A ladder of bounds on the lowest ¹A₁, ³A₁ and ³B₂ levels of two electrons on charges 1, 1, 1/2 and 1 (60° rhombus, R = 2 bohr)

Two electrons move in the continuum around fixed point charges: X(1), X(2), X(3) and X(4) go round a rhombus of side R, whose angle at X(1) is 60°, where R = 2. In atomic units Ĥ = h₁ + h₂ + 1/r₁₂, with h = −∇²/2 − 1/r_X(1) − 1/r_X(2) − (1/2)/r_X(3) − 1/r_X(4). Energies omit the Coulomb energy among the centres, 2·(1/2)/2 + 3·1/2 + (1/2)/3.464 ≈ 2.144. The point group is C2v, with X(1) at (0, 0, 1.48), X(2) at (0, 1.00, −0.25), X(3) at (0, 0, −1.98) and X(4) at (0, −1.00, −0.25). In each of the sectors ¹A₁ (totally symmetric), ³A₁ and ³B₂ (transforming like y), the levels are E₀ ≤ E₁ ≤ …, with each multiplet counted once. Enclose E₀.

Bounds are rounded outwards (lower ones and ρ down, upper ones up). Percentage gaps come from the printed numbers.

The simplest bound unites the centres. With the hydrogen-like g_A = −∇²/2 − 3.5/r_A, h = (2/7)g_X(1) + (2/7)g_X(2) + (1/7)g_X(3) + (2/7)g_X(4), so dropping the repulsion and filling each g's shells gives at least −12.25 for singlets (1s²) and −7.65625 for triplets (1s 2s). The states of h below −0.3 are counted by the eigenvalues above 1 of its Birman–Schwinger kernel. Expanding that in 1540 Sturmians, with a bound on the rest, shows that eigenvalue number 30 is at most 0.966, so there are only 29: 12×a₁ + 7×b₂ + 7×b₁ + 3×a₂. Gaussian orbitals |i⟩ approximate those, and 5×a₁ + 2×b₂ + b₁ + a₂ more allow for correlation. Bounds on their residuals prove h ≥ Σ eᵢ|i⟩⟨i| − 0.3(1 − P), where P projects on all 38. These are the main ones used below, with their radius about the centre of charge, their mean inverse distance from each kind of centre (which shows where they sit) and their e:

orbital | √⟨r²⟩ | ⟨1/r_X(1)⟩ | ⟨1/r_X(2)⟩ | ⟨1/r_X(3)⟩ | e
1a₁ | 1.44 | 0.71 | 0.83 | 0.48 | −1.9466
2a₁ | 2.03 | 0.90 | 0.55 | 0.52 | −1.3490
1b₂ | 1.88 | 0.47 | 0.83 | 0.44 | −1.3288
3a₁ | 3.0 | 0.41 | 0.46 | 0.61 | −0.8803
4a₁ | 3.3 | 0.41 | 0.39 | 0.37 | −0.7593
2b₂ | 3.3 | 0.40 | 0.38 | 0.33 | −0.6887
5a₁ | 3.6 | 0.32 | 0.34 | 0.29 | −0.6167
3b₂ | 4.3 | 0.26 | 0.35 | 0.28 | −0.6076

¹A₁ has 17·18/2 (a₁⊗a₁) + 9·10/2 (b₂⊗b₂) + 8·9/2 (b₁⊗b₁) + 4·5/2 (a₂⊗a₂) = 244 configurations. ³A₁ has 17·16/2 (a₁⊗a₁) + 9·8/2 (b₂⊗b₂) + 8·7/2 (b₁⊗b₁) + 4·3/2 (a₂⊗a₂) = 206 configurations. ³B₂ has 17·9 (a₁⊗b₂) + 8·4 (b₁⊗a₂) = 185 configurations. Without repulsion a configuration has its bare energy, the sum of its e. A state with an electron outside P is only known to lie above −1.9466 − 0.3 = −2.2466, a ceiling on every bound from these orbitals. Bazley's projection restores part of the repulsion: by Cauchy–Schwarz, 1/r₁₂ is at least the operator that is (Q r₁₂ Q)⁻¹ on a set Q of configurations and 0 elsewhere, so that replacement lowers every level.

Alone in Q, a configuration is lifted by 1/⟨r₁₂⟩, which is less than its true ⟨1/r₁₂⟩, while the others stay at their bare energies. The lowest few are:

sector | configuration | bare | ⟨r₁₂⟩ | bare + 1/⟨r₁₂⟩ | ⟨1/r₁₂⟩
¹A₁ | (1a₁)² | −1.9466 − 1.9466 = −3.8932 | 1.865 | −3.36 | 0.693
¹A₁ | 1a₁ 2a₁ | −1.9466 − 1.3490 = −3.2956 | 1.939 | −2.78 | 0.678
¹A₁ | 1a₁ 3a₁ | −1.9466 − 0.8803 = −2.8269 | 3.026 | −2.50 | 0.462
¹A₁ | 1a₁ 4a₁ | −1.9466 − 0.7593 = −2.7059 | 3.304 | −2.40 | 0.400
³A₁ | 1a₁ 2a₁ | −1.9466 − 1.3490 = −3.2956 | 2.626 | −2.91 | 0.435
³A₁ | 1a₁ 3a₁ | −1.9466 − 0.8803 = −2.8269 | 3.123 | −2.51 | 0.373
³A₁ | 1a₁ 4a₁ | −1.9466 − 0.7593 = −2.7059 | 3.361 | −2.41 | 0.349
³A₁ | 1a₁ 5a₁ | −1.9466 − 0.6167 = −2.5633 | 3.610 | −2.29 | 0.324
³B₂ | 1a₁ 1b₂ | −1.9466 − 1.3288 = −3.2754 | 2.538 | −2.88 | 0.450
³B₂ | 2a₁ 1b₂ | −1.3490 − 1.3288 = −2.6778 | 2.654 | −2.30 | 0.432
³B₂ | 1a₁ 2b₂ | −1.9466 − 0.6887 = −2.6353 | 3.340 | −2.34 | 0.352
³B₂ | 1a₁ 3b₂ | −1.9466 − 0.6076 = −2.5542 | 4.295 | −2.32 | 0.278

With Q made of all configurations of the lowest orbitals (36 s in all), each sector's first two levels are bounded as follows:

orbitals | size of Q in ¹A₁ | E₀ ≥ | E₁ ≥ | size of Q in ³A₁ | E₀ ≥ | E₁ ≥ | size of Q in ³B₂ | E₀ ≥ | E₁ ≥
1 | 1 | −3.3570 | −3.2956 | 0 | −3.2956 | −2.8269 | 0 | −3.2754 | −2.6778
2 | 3 | −3.3485 | −2.8269 | 1 | −2.9149 | −2.8269 | 0 | −3.2754 | −2.6778
3 | 4 | −3.3386 | −2.8269 | 1 | −2.9149 | −2.8269 | 2 | −2.8814 | −2.6353
4 | 5 | −3.3359 | −2.8269 | 1 | −2.9149 | −2.8269 | 2 | −2.8814 | −2.6353
6 | 12 | −3.3232 | −2.7721 | 6 | −2.9050 | −2.5633 | 4 | −2.8737 | −2.6353
9 | 21 | −3.3228 | −2.7667 | 12 | −2.9029 | −2.5413 | 10 | −2.8713 | −2.5542
13 | 34 | −3.3192 | −2.7591 | 21 | −2.8990 | −2.5045 | 21 | −2.8672 | −2.3471
29 | 140 | −3.3149 | −2.7539 | 111 | −2.8959 | −2.4996 | 105 | −2.8636 | −2.3302
33 | 190 | −3.3040 | −2.7468 | 157 | −2.8912 | −2.4940 | 141 | −2.8578 | −2.3268
38 | 244 | −3.2979 | −2.7334 | 206 | −2.8855 | −2.4919 | 185 | −2.8518 | −2.3254

For a normalized ψ of K symmetrized correlated Gaussians, λ = ⟨Ĥ⟩ is an upper bound and r = (Ĥ − λ)ψ is the residual. If λ < ρ ≤ E₁, then (Ĥ − E₀)(Ĥ − ρ) ≥ 0, which gives Temple's E₀ ≥ λ − ‖r‖²/(ρ − λ). Even with half its kinetic energy, h is certified to stay above −2.5. So with T the electrons' kinetic energy and any s > 0, Ĥ + c ≥ (T + s)/2 for c = 5 + s/2. Dividing the product by Ĥ + c discounts the residual's short wavelengths, and gives the weighted bound E₀ ≥ λ − μ(ρ + c)/(ρ − λ) for a certified μ ≥ 2⟨r|(T + s)⁻¹|r⟩. Both norms are rounded up far enough to cover the rounding of λ.

¹A₁ has ρ = −2.734, s = 1 and c = 5.5:

K | λ | ‖r‖² | μ | Temple's bound | weighted bound | seconds
4 | −3.244 | 0.734 | 0.0695 | −4.69 | −3.621 | 0.3
8 | −3.266 | 0.509 | 0.0230 | −4.223 | −3.386 | 0.8
16 | −3.2745 | 0.299 | 0.00608 | −3.828 | −3.3057 | 2.2
32 | −3.27656 | 0.140 | 0.00128 | −3.535 | −3.28309 | 4.3
64 | −3.277009 | 0.0706 | 0.000185 | −3.408 | −3.277952 | 10
128 | −3.277072 | 0.0253 | 2.30×10⁻⁵ | −3.3237 | −3.277190 | 29
256 | −3.2770795 | 0.0118 | 3.28×10⁻⁶ | −3.2989 | −3.2770963 | 96

In the last row ρ − λ = 0.5430795, so the weighted bound subtracts 3.28×10⁻⁶·2.766/0.5430795 ≤ 0.0000168.

³A₁ has ρ = −2.492, s = 1 and c = 5.5:

K | λ | ‖r‖² | μ | Temple's bound | weighted bound | seconds
4 | −2.841 | 0.695 | 0.0696 | −4.84 | −3.441 | 0.3
8 | −2.867 | 0.469 | 0.0243 | −4.12 | −3.062 | 0.7
16 | −2.8763 | 0.282 | 0.00687 | −3.611 | −2.9301 | 1.6
32 | −2.8789 | 0.145 | 0.00147 | −3.254 | −2.8904 | 3.8
64 | −2.87950 | 0.0676 | 0.000255 | −3.054 | −2.88148 | 9.3
128 | −2.879589 | 0.0286 | 3.50×10⁻⁵ | −2.9534 | −2.879861 | 29
256 | −2.8796009 | 0.0129 | 4.53×10⁻⁶ | −2.9129 | −2.8796361 | 110

In the last row ρ − λ = 0.3876009, so the weighted bound subtracts 4.53×10⁻⁶·3.008/0.3876009 ≤ 0.0000352.

³B₂ has ρ = −2.326, s = 1 and c = 5.5:

K | λ | ‖r‖² | μ | Temple's bound | weighted bound | seconds
4 | −2.819 | 0.544 | 0.0441 | −3.93 | −3.103 | 0.3
8 | −2.833 | 0.450 | 0.0203 | −3.721 | −2.961 | 0.7
16 | −2.8419 | 0.248 | 0.00491 | −3.323 | −2.8722 | 1.6
32 | −2.84379 | 0.135 | 0.000935 | −3.105 | −2.84953 | 3.8
64 | −2.844128 | 0.0609 | 0.000152 | −2.962 | −2.845060 | 9.9
128 | −2.844180 | 0.0274 | 2.32×10⁻⁵ | −2.8971 | −2.844323 | 29
256 | −2.8441878 | 0.0104 | 3.26×10⁻⁶ | −2.8643 | −2.8442078 | 110

In the last row ρ − λ = 0.5181878, so the weighted bound subtracts 3.26×10⁻⁶·3.174/0.5181878 ≤ 0.0000200.

Here are the lower bounds together. In brackets is each one's gap to the best upper bound, relative to the ionization energy (the ion's ground energy, from a separate trial function, less this level's upper bound: −1.946 + 3.277 = 1.331 for ¹A₁, −1.946 + 2.879 = 0.933 for ³A₁, −1.946 + 2.844 = 0.898 for ³B₂).

method | ¹A₁ | ³A₁ | ³B₂
united centres | −12.25 (674%) | −7.657 (512%) | −7.657 (536%)
bare | −3.8932 (46%) | −3.2956 (45%) | −3.2754 (48%)
Bazley, one configuration | −3.3570 (6.0%) | −2.9149 (3.8%) | −2.8814 (4.1%)
Bazley, 38 orbitals | −3.2979 (1.6%) | −2.8855 (0.63%) | −2.8518 (0.85%)
Temple | −3.2989 (1.6%) | −2.9129 (3.6%) | −2.8643 (2.2%)
weighted | −3.2770963 (0.0013%) | −2.8796361 (0.0038%) | −2.8442078 (0.0022%)
E₀ ∈ | [−3.2770963, −3.2770795] | [−2.8796361, −2.8796009] | [−2.8442078, −2.8441878]

³A₁ − ¹A₁ is in [0.3974434, 0.3974954], and the first row whose bound on ³A₁ proves that order is "Bazley, one configuration". ³B₂ − ¹A₁ is in [0.4328717, 0.4329085], and the first row whose bound on ³B₂ proves that order is "bare". Adding at most 2.145 for the centres puts ¹A₁ below −1.132, at least 0.132 below separated centres with one 1s electron on a charge 1 and one 1s electron on another charge 1 (−1/2 − 1/2 = −1), which is not the only way to break up. Adding at least 2.144 for the centres puts ³A₁ above −0.736, at least 0.264 above separated centres with one 1s electron on a charge 1 and one 1s electron on another charge 1. The lowest triplet is ³A₁, as the same methods give ³B₂ ≥ −2.8442078, ³B₁ ≥ −2.5682 and ³A₂ ≥ −2.2811. The last trial functions have these means, which are not bounds (Σ runs over the electrons, and equivalent centres are averaged):

state | kinetic energy | r₁₂ | 1/r₁₂ | Σ1/r_X(1) | Σ1/r_X(2) | Σ1/r_X(3)
¹A₁ | 1.146 | 2.24 | 0.548 | 1.386 | 1.552 | 0.964
³A₁ | 1.390 | 2.88 | 0.394 | 1.542 | 1.306 | 1.017
³B₂ | 1.480 | 2.78 | 0.408 | 1.142 | 1.570 | 0.898